Counting the levels of PH¹⁵⁺ under −12.5 at R = 2

An electron in ℝ³ has H = −½Δ − 15/r_A − 1/r_B in atomic units, with A and B fixed 2 apart. How many states, not counting spin, lie below E = −12.5?

Intervals for energies are rounded outwards (lower ends down, upper ends up). The percentage comes from the printed numbers.

The united atom, of charge 16, has n < 16/5 there, or 1 + 4 + 9 = 14 states. The classical phase space holds 9.58. None of this is a proof.

With ξ = (r_A+r_B)/2, η = (r_B−r_A)/2 and axial angular momentum ±m, 2r_Ar_B(H + 12.5) splits into
X = −∂(ξ²−1)∂ + m²/(ξ²−1) + 25(ξ²−1) − 32ξ and Y = −∂(1−η²)∂ + m²/(1−η²) + 25(1−η²) − 28η.
Its positive prefactor keeps the number of negative directions, so each pair of eigenvalues with αᵢ + βⱼ < 0 is one level under −12.5, whose united-atom name has l = j+m and n = i+l+1. On Laguerre and Legendre series X and Y are diagonal plus squares. Dropping all squares gives αᵢ ≥ 10(2i+m+1) − m²/4 − 39.04 and βⱼ ≥ l(l+1) − 28. Keeping the squares among the first N and L coefficients raises these floors, and setting the other coefficients to zero gives ceilings. That brackets the number of levels at each m:
N | L | m=0 | m=1 | m=2 | m≥3 | states | time
0 | 0 | 0–18 | 0–12 | 0–6 | 0–3 | 0–60 | 1 ms
2 | 3 | 2–12 | 1–7 | 0–2 | 0–1 | 4–32 | 10 ms
3 | 5 | 4–9 | 2–4 | 1 | 0 | 10–19 | 10 ms
4 | 7 | 5–6 | 3 | 1 | 0 | 13–14 | 20 ms
5 | 9 | 6 | 3 | 1 | 0 | 14 | 20 ms

Here are the eigenvalues, each certified to a unit in its last place, and the last β with which each α has a negative sum. All of them grow with m, so the first empty m ends the list.
m = 0: α = −24.5, −6.6, 15.3, 40.3, …; β = −16.3, 5.4, 23.1, 32.3, …. −24.5 pairs up to 23.1 (1sσ to 3dσ); −6.6 pairs up to 5.4 (2sσ, 3pσ); 15.3 pairs up to −16.3 (3sσ).
m = 1: α = −16.7, 3.4, 26.9, …; β = −4.5, 15.4, 30.5, …. −16.7 pairs up to 15.4 (2pπ, 3dπ); 3.4 pairs up to −4.5 (3pπ).
m = 2: α = −8.7, 13.4, …; β = 7.5, 25.5, …. −8.7 pairs up to 7.5 (3dδ).
m = 3: α = −0.5, …; β = 19.7, …. No sum is negative.
That makes exactly 6 + 2×(3 + 1) = 14 states.

The last level in is 3sσ, in [−12.89, −12.88], and the first out is 4fσ, in [−8.20, −8.19]. Phase space was 32% too low.

At R = 1, X's last terms become 6.25(ξ²−1) − 16ξ, and Y's 6.25(1−η²) − 14η.
m = 0: α = −13.8, −5.5, 6.5, 21.1, …; β = −7.5, 4.3, 12.4, 17.2, …. −13.8 pairs up to 12.4 (1sσ to 3dσ); −5.5 pairs up to 4.3 (2sσ, 3pσ); 6.5 pairs up to −7.5 (3sσ).
m = 1: α = −10.9, −0.4, 13.0, …; β = −0.7, 9.7, 16.9, …. −10.9 pairs up to 9.7 (2pπ, 3dπ); −0.4 pairs up to −0.7 (3pπ).
m = 2: α = −7.7, 4.6, …; β = 6.5, 16.0, …. −7.7 pairs up to 6.5 (3dδ).
m = 3: α = −4.3, …; β = 14.5, …. No sum is negative.
That makes exactly 6 + 2×(3 + 1) = 14 states.

At R = 4, X's last terms become 100(ξ²−1) − 64ξ, and Y's 100(1−η²) − 56η.
m = 0: α = −46.3, −8.6, 33.1, 78.4, …; β = −34.3, 7.4, 45.1, 71.7, …. −46.3 pairs up to 45.1 (1sσ to 3dσ); −8.6 pairs up to 7.4 (2sσ, 3pσ); 33.1 pairs up to −34.3 (3sσ).
m = 1: α = −28.5, 11.3, 54.9, …; β = −12.5, 27.3, 62.7, …. −28.5 pairs up to 27.3 (2pπ, 3dπ); 11.3 pairs up to −12.5 (3pπ).
m = 2: α = −10.6, 31.2, …; β = 9.4, 47.2, …. −10.6 pairs up to 9.4 (3dδ).
m = 3: α = 7.4, …; β = 31.4, …. No sum is negative.
That makes exactly 6 + 2×(3 + 1) = 14 states.